Partition function of an Ising antiferromagnet on a wheel of 11 spokes

Spins σ = ±1 on sites a to l have H = −ΣJσσ′ over 22 bonds.
J = −1: ab, ac, ad, ae, af, ag, ah, ai, aj, ak, al, bc, bl, cd, de, ef, fg, gh, hi, ij, jk, kl
Bound ln Z at kT = 2.

Bounds are rounded outwards (lower ones down, upper ones up), and the gaps between them come from the printed numbers.

As a trial state, keep only the tree al, bc, bl, cd, de, ef, fg, gh, hi, ij, jk. Correlations multiply along it, with t = tanh(1/2) = 0.4621, so the other bonds' J⟨σσ⟩ are: ab via l, −t²; ac via lb, t³; ad via lbc, −t⁴; ae via lbcd, t⁵; af via lbcde, −t⁶; ag via lbcdef, t⁷; ah via lbcdefg, −t⁸; ai via lbcdefgh, t⁹; aj via lbcdefghi, −t¹⁰; ak via lbcdefghij, t¹¹; kl via jihgfedcb, −t¹⁰. Gibbs–Bogoliubov adds (−t² + t³ − t⁴ + t⁵ − t⁶ + t⁷ − t⁸ + t⁹ − 2t¹⁰ + t¹¹)/T to 12 ln 2 + 11 ln cosh(1/2), so ln Z ≥ 9.565. Retuning the tree's correlations gives 9.582, with bl moving most, to −0.36.

If a random tree contains each bond with probability ρ, then H is the mean of tree models with couplings J/ρ, and convexity bounds ln Z from above. With the two trees
ac, ad, ae, ag, bc, bl, fg, hi, ij, jk, kl
ab, af, ah, ai, aj, ak, al, cd, de, ef, gh
equally likely, ln Z ≤ 12 ln 2 + 11 ln cosh(1) ≤ 13.090. Over all 39,601 spanning trees, ρ is the effective resistance: 89/199 on ab, ac, ad, ae, af, ag, ah, ai, aj, ak, al; 110/199 on bc, bl, cd, de, ef, fg, gh, hi, ij, jk, kl. That gives 13.116.

Any n sites can hold Σρ ≤ n − 1, and within that limit the best ρ evens out |J|/ρ. The densest part is the whole graph, with Σ|J| = 22 for eleven tree bonds. So ln Z ≤ 12 ln 2 + 11 ln cosh(1) ≤ 13.090, whatever the signs.

Splitting Z by the relative signs of some spins merges them into one, which feels the sum of their fields. Each line bounds one branch's ln Z with its own best ρ, after any constant ΣJσσ′/T among the merged spins.
a = b: field −2c − d − e − f − g − h − i − j − k − 2l; −1/2 + 11 ln 2 + 10 ln cosh(21/20) ≤ 11.8484
a = −b: field −d − e − f − g − h − i − j − k; 1/2 + 11 ln 2 + 8 ln cosh(15/16) + 2 ln cosh(1/2) ≤ 11.4611
a = b = g: field −2c − d − e − 2f − 2h − i − j − k − 2l; −1 + 10 ln 2 + 4 ln cosh(9/8) + 5 ln cosh(11/10) ≤ 10.620
a = b = −g: field −2c − d − e − i − j − k − 2l; 10 ln 2 + 7 ln cosh(1) + 2 ln cosh(1/2) ≤ 10.209
a = −b = g: field −d − e − 2f − 2h − i − j − k; 10 ln 2 + 7 ln cosh(1) + 2 ln cosh(1/2) ≤ 10.209
a = −b = −g: field −d − e − i − j − k; 1 + 10 ln 2 + 3 ln cosh(5/6) + 2 ln cosh(3/4) + 4 ln cosh(1/2) ≤ 9.869
a = b = g = j: field −2c − d − e − 2f − 2h − 2i − 2k − 2l; −3/2 + 9 ln 2 + 4 ln cosh(5/4) + 4 ln cosh(9/8) ≤ 9.410
a = b = g = −j: field −2c − d − e − 2f − 2h − 2l; −1/2 + 9 ln 2 + 4 ln cosh(9/8) + 2 ln cosh(1) + 2 ln cosh(1/2) ≤ 8.975
a = b = −g = j: field −2c − d − e − 2i − 2k − 2l; −1/2 + 9 ln 2 + 2 ln cosh(5/4) + 4 ln cosh(1) + 2 ln cosh(1/2) ≤ 8.986
a = b = −g = −j: field −2c − d − e − 2l; 1/2 + 9 ln 2 + 4 ln cosh(1) + 3 ln cosh(1/2) ≤ 8.834
a = −b = g = j: field −d − e − 2f − 2h − 2i − 2k; −1/2 + 9 ln 2 + 2 ln cosh(5/4) + 4 ln cosh(1) + 2 ln cosh(1/2) ≤ 8.986
a = −b = g = −j: field −d − e − 2f − 2h; 1/2 + 9 ln 2 + 4 ln cosh(1) + 3 ln cosh(1/2) ≤ 8.834
a = −b = −g = j: field −d − e − 2i − 2k; 1/2 + 9 ln 2 + 2 ln cosh(1) + 2 ln cosh(3/4) + 4 ln cosh(1/2) ≤ 8.603
a = −b = −g = −j: field −d − e; 3/2 + 9 ln 2 + 2 ln cosh(3/4) + 4 ln cosh(1/2) ≤ 8.736
The table sums Z over these branches and those of further splits, giving each its own retuned tree for the lower bound. The spins are picked greedily for the upper bound, in an untimed search. Gaps are relative to ln Z − 12 ln 2, which by enumeration is 1.833.
spins merged | ln Z ≥ | ln Z ≤ | gap | time
ab | 9.786 | 12.367 | 141% | 0.1 s
abg | 9.950 | 11.649 | 93% | 0.2 s
abgj | 10.063 | 11.027 | 53% | 0.2 s
abgjd | 10.133 | 10.528 | 22% | 0.3 s
abgjdh | 10.138 | 10.379 | 13% | 0.4 s
abgjdhe | 10.144 | 10.264 | 6.5% | 0.4 s
abgjdhek | 10.150 | 10.151 | 0.055% | 0.2 s

Of eleven rings of 3 bonds, all are frustrated; of eleven rings of 4 bonds, none is frustrated. Enumeration gives the levels −10 (×22), −8 (×132), −6 (×374), −4 (×638), … and ln Z = 10.151. Bethe's choice ρ = 1 gives 10.960, which the bounds already show to be too high. At other temperatures, without branching, ln Z is bounded as follows.
T | tree ≥ | exact | reweighted ≤
8 | 8.40 | 8.47 | 8.66
4 | 8.64 | 8.87 | 9.64
1 | 12.81 | 13.88 | 22.90
1/2 | 21.73 | 23.20 | 44.70